XY ring of five spins with a mode that reaches one spin

With Pauli matrices X, Y, Z, and no cut-off on the quanta, whose energy is the unit,
H = h + a†a + gV(a + a†), g = 1.5,
h = X₁X₂ + Y₁Y₂ + X₁X₅ + Y₁Y₅ + X₂X₃ + Y₂Y₃ + X₃X₄ + Y₃Y₄ + X₄X₅ + Y₄Y₅,
V = Z₃.
Enclose the lowest energy E.

Bounds are rounded outwards (lower ones down, upper ones up). Gaps come from the printed numbers.

h has the lowest level −5.236. With |A|² = A†A, dropping |a + gV|² leaves h − 2.25V² ≥ −7.487, where
V² = 1.
The bound ignores the commutators
C = [h, V] = −2i(X₂Y₃ − Y₂X₃ − X₃Y₄ + Y₃X₄),
D = [V, C] = −4(X₂X₃ + Y₂Y₃ + X₃X₄ + Y₃Y₄),
C†C = 16 − 8(Z₂Z₃ − X₂X₄ − Y₂Y₄ + Z₃Z₄).

Eigenstates have ⟨[H, Va]⟩ = ⟨(C − V)a − gV²⟩ = 0. Adding cg times this and its adjoint turns the square into |a + g(1 − c)V − gcC|², and leaves h − g²[(1 + c²)V² − c(1 − c)D + c²C†C]. Its lowest level, a lower bound on E for any c, is at least −7.158 at c = 0.03, −7.038 at 0.05, −7.006 at 0.1, −7.392 at 0.15 and −8.812 at 0.2 (near the best of eleven values tried, 10 ms in all). For c = 0.1 the operator is
h − 2.2725V² + 0.2025D − 0.0225C†C = −2.6325 + X₁X₂ + Y₁Y₂ + X₁X₅ + Y₁Y₅ + X₄X₅ + Y₄Y₅ + 0.19(X₂X₃ + Y₂Y₃ + X₃X₄ + Y₃Y₄) + 0.18(Z₂Z₃ − X₂X₄ − Y₂Y₄ + Z₃Z₄).

The adiabatic bound works with the coordinate q = (a + a†)/2 instead. The zero-point energy of an oscillator of frequency κ gives a†a ≥ (1 − κ²)q² − (1 − κ)/2, and what is left can be minimized at each q. The lowest level of h + 3qV is concave in q, so it lies above its chords, and its slope is at most 3 in size. At q = 0, ±0.25, …, ±1.75 it is at least −5.237, −5.76, −6.378, −7.045, −7.74, −8.45, −9.17, −9.897. With κ = 0.1 the worst piece is −4.85 − 2.88q + 0.99q² − 0.45, at q ≈ 1.455, so E ≥ −7.395. A finer and wider grid gives −7.394 at κ = 0.1, and a coherent state at q = 1.4375 gives E ≤ −6.922.

Ritz gives −5.994 with 1 quantum, −6.427 with 2, −6.814 with 4 and −6.9370 with 8. From below, E ≥ x if every 32×32 pivot Fₙ = h + n − x − (n + 1)g²VFₙ₊₁⁻¹V is positive, where a completed square shows Fₙ ≥ n/2 for large n. With that and Ritz at 26 quanta, E is in [−6.9389153, −6.9389152] (70 ms). Relative to the shift from h's level (≈ 1.70) the gaps are 32% (square), 3.9% (commutator) and 27% (adiabatic).

uncertified means | h | D | C†C
lowest level at c = 0 | −5.24 | 8.38 | 24.38
at c = 0.1 | −4.78 | 1.55 | 11.76
Ritz state, with ⟨a†a⟩ ≈ 2.0 | −4.86 | 1.94 | 11.58

As g varies, with the lower bounds on the left:
g | square | commutator (c) | adiabatic (κ) | E | coherent state
0.375 | −5.377 | −5.326 (0.1) | −5.503 (0.75) | [−5.307, −5.306] | −5.291
0.75 | −5.799 | −5.608 (0.1) | −5.888 (0.45) | [−5.556, −5.555] | −5.517
1.125 | −6.502 | −6.132 (0.1) | −6.490 (0.2) | [−6.077, −6.076] | −6.045
1.5 | −7.487 | −7.006 (0.1) | −7.394 (0.1) | [−6.939, −6.938] | −6.922
2.25 | −10.299 | −9.669 (0.05) | −10.122 (0.05) | [−9.639, −9.638] | −9.633
3 | −14.237 | −13.557 (0.03) | −14.028 (0.05) | [−13.532, −13.531] | −13.530